The hyperfine ground state of a colour centre with 10 nuclei

A spin 3/2, S₁, has H = Σ A S₁·I (model values, MHz) with 1 × ¹⁵N (I = 1/2, A = 30), 3 × ¹³C (I = 1/2, A = 10) and 6 × ¹³C (I = 1/2, A = 3). Bound the lowest energy E₀.

Bounds are rounded outwards (lower ones down, upper ones up), term by term in the sums for δ. Errors come from the printed bounds.

E₀ is at least the sum of the minima of H's parts, and for spins a ≤ b a dot product lies between −a(b+1) and ab. Nucleus by nucleus, E₀ ≥ −30×(1/2)×(3/2 + 1) − 3×10×(1/2)×(3/2 + 1) − 6×3×(1/2)×(3/2 + 1) = −97.5.

Call the groups' total spins S₂ to S₄. A star of bonds has no sign problem, so by Perron–Frobenius the ground state has each at its largest size, K = 1/2 for S₂, 3×1/2 = 3/2 for S₃ and 6×1/2 = 3 for S₄. Lieb–Mattis gives its total spin, S = |1/2 + 3/2 + 3 − 3/2| = 7/2. The collinear state gives E₀ ≤ −(3/2)×(30×1/2 + 10×3/2 + 3×3) = −58.5, and group by group E₀ ≥ −30×(1/2)×(3/2 + 1) − 10×(3/2)×(3/2 + 1) − 3×(3/2)×(3 + 1) = −93.

Slice the couplings into nested layers, each with one coupling to a sum of spins S(…):
  20 S₁·S₂ ≥ −20×(1/2)×(3/2 + 1) = −25
  7 S₁·S(2,3) ≥ −7×(3/2)×(2 + 1) = −31.5
  3 S₁·S(2,3,4) ≥ −3×(3/2)×(5 + 1) = −27
So E₀ ≥ −83.5.

Split S₁ into 3 spins 1/2, and minimize each alone. For spin 1/2 and A > 0 the ground state has every group up and the central spin down, mixed with single flip-flops. Its energy is −ΣAK/2 − δ, where the secular equation reads δ = Σ A²K/(2ΣAK + 2δ − A). Here 2ΣAK = 78 and A²K = 30²×1/2 = 450, 10²×3/2 = 150, 3²×3 = 27. The right side falls with δ, so upper and lower bounds alternate, starting from half the largest A:
  δ ≤ 15 gives δ ≥ 450/78 + 150/98 + 27/105 ≥ 5.769 + 1.53 + 0.257 = 7.556
  δ ≥ 7.556 gives δ ≤ 450/63.112 + 150/83.112 + 27/90.112 ≤ 7.131 + 1.805 + 0.3 = 9.236
  δ ≤ 9.236 gives δ ≥ 450/66.472 + 150/86.472 + 27/93.472 ≥ 6.7697 + 1.7346 + 0.2888 = 8.7931
  δ ≥ 8.7931 gives δ ≤ 450/65.5862 + 150/85.5862 + 27/92.5862 ≤ 6.8612 + 1.7527 + 0.2917 = 8.9056
So E₀ ≥ −3×(78/4 + 8.9056) = −85.2168. That does not improve on the layers.

From above, couple spins of sizes a and b to c (a ⊗ b → c), step by step. In a coupled state Sᵢ acts as gᵢS(X) (projection theorem), with g = 1 at first. Joining X to Y adds the energy G times the product S(X)·S(Y), where G = Σ A gᵢgⱼ over the bonds between them:
  Align S(3,4) to 9/2: g = 1/3 for spin 3/2 and 2/3 for spin 3.
  S₁ with S₂, 3/2 ⊗ 1/2 → 1: product (2 − 3.75 − 0.75)/2 = −1.25, G = 30, energy −37.5; g scales by (3.75 − 1.25)/2 = 5/4 and −1/4.
  S(1,2) with S(3,4), 1 ⊗ 9/2 → 7/2: product (15.75 − 2 − 24.75)/2 = −5.5, G = 10×(1/3)×(5/4) + 3×(2/3)×(5/4) = 20/3, energy −110/3.
So E₀ ≤ −37.5 − 110/3 = −445/6, with S = 7/2.

Diagonalizing 16 states certifies −77.994 ≤ E₀ ≤ −77.993 MHz. Measured from the upper end, and relative to the 19.493 that it gains below the collinear state, the errors are 100% for nuclei, 77% for groups, 28% for layers, 37% for δ and 20% for the coupled state. At total Sᶻ = 7/2, ⟨Sᶻ⟩ ≈ −0.977 for S₁, 0.288 for S₂, 1.244 for S₃ and 2.945 for S₄.